Three electrons in a row of four wells, in one dimension

Three electrons (ħ = m = 1) move in the continuum on the whole line, in the potential v(x) = −5 exp(−(x + 4.5)²) − 6 exp(−(x + 1.5)²) − 5.5 exp(−(x − 1.5)²) − 5 exp(−(x − 4.5)²). They have the softened Coulomb repulsion w(r) = 1/√(r² + 1). E is the lowest doublet, and E′ the lowest quartet.

Bounds, including those on v and orbital energies, are rounded outwards (lower ones down, upper ones up). Gaps come from the printed numbers.

Cutting the line at ±8 with Neumann conditions can only lower E, and v ≥ −0.001 outside. With one, two or three electrons out there, their repulsion dropped and the rest bounded as below, the energy is at least −8.199 − 0.001 = −8.200, −4.473 − 2 × 0.001 = −4.475 or −3 × 0.001 = −0.003. So a lower bound for |x| < 8 holds on the whole line, up to −8.200.

Inside the cuts, orbitals 1 to 6 have energies of at least −4.473, −4.048, −3.619, −3.617, −2.000, −1.655. Dropping w gives E ≥ −2 × 4.473 − 4.048 = −12.994.

A preliminary trial state gives E ≤ −11.46. Bazley's inequality w ≥ P[P(w + c)⁻¹P]⁻¹P − c holds for any projection P and shift c > 0. If P keeps the orbital products with energy under the cutoff −11.46 + 3c, all others stay at or above −11.46, and a finite matrix gives the bound. Projected singly, the pairs in the orbitals (1,1,2), even or odd under exchange, would trade means for harmonic means:
pair | number | ⟨w⟩ | 1/⟨1/(w + 0.5)⟩ − 0.5
(1,1) even | 1 | 0.881 | 0.868
(1,2) odd | 1.5 | 0.329 − 0.002 ≈ 0.327 | 0.322
(1,2) even | 0.5 | 0.329 + 0.002 ≈ 0.331 | 0.324
First order is about −12.994 + 0.881 + 1.5 × 0.327 + 0.5 × 0.331 ≈ −11.457. The cutoff −9.96 keeps 33 doublets and gives −11.477. The best trial state's main configurations in the first eight orbitals have these uncertified weights.
orbitals | energy | in that matrix's lowest state | in the best trial state
(1,1,2) | −2 × 4.473 − 4.048 = −12.994 | 0.9641 | 0.9612
(1,2,3) | −4.473 − 4.048 − 3.619 = −12.140 | 0.0168 | 0.0186
(1,1,4) | −2 × 4.473 − 3.617 = −12.563 | 0.0166 | 0.0170
(1,1,6) | −2 × 4.473 − 1.655 = −10.601 | 0.0007 | 0.0007
(1,2,4) | −4.473 − 4.048 − 3.617 = −12.138 | 0.0005 | 0.0006
(1,1,5) | −2 × 4.473 − 2.000 = −10.946 | 0.0005 | 0.0005
(1,2,5) | −4.473 − 4.048 − 2.000 = −10.521 | 0.0005 | 0.0004
all others | – | 0.0003 | 0.0010

Rayleigh–Ritz with walls at ±8 gives upper bounds, and gaps are relative to w's effect, 1.53.
c | cutoff | Neumann states | lower | upper | gap | time
0.5 | −9.96 | 33 | −11.477 | −11.464 | 0.85% | 60 ms
1 | −8.46 | 89 | −11.4716 | −11.4655 | 0.40% | 90 ms
2 | −5.46 | 341 | −11.46774 | −11.46704 | 0.046% | 0.17 s
3 | −2.46 | 857 | −11.46735 | −11.46718 | 0.011% | 0.74 s
So −11.46735 ≤ E ≤ −11.46718. Removing electrons in turn (the least spin is lowest, by Lieb–Mattis) leaves two electrons in [−8.19838, −8.19837], costing 3.26880 to 3.26898, then one electron in [−4.47223, −4.47222], costing 3.72614 to 3.72616.

The same method encloses the other state.
state | bound without w (inside the cuts) | main orbitals and weight | lower | upper | minus E
lowest quartet | −12.140 | (1,2,3), over 99% | −11.318845 | −11.318833 | [0.148335, 0.148517]

Other repulsions give:
w | E | E′ − E
0.1/√(r² + 1) | [−12.83873, −12.83871] | [0.78238, 0.78241]
0.25/√(r² + 1) | [−12.60851, −12.60848] | [0.67552, 0.67557]
0.5/√(r² + 1) | [−12.22588, −12.22580] | [0.49807, 0.49816]
1.5/√(r² + 1) | [−10.91651, −10.91647] | [0.00369, 0.00374]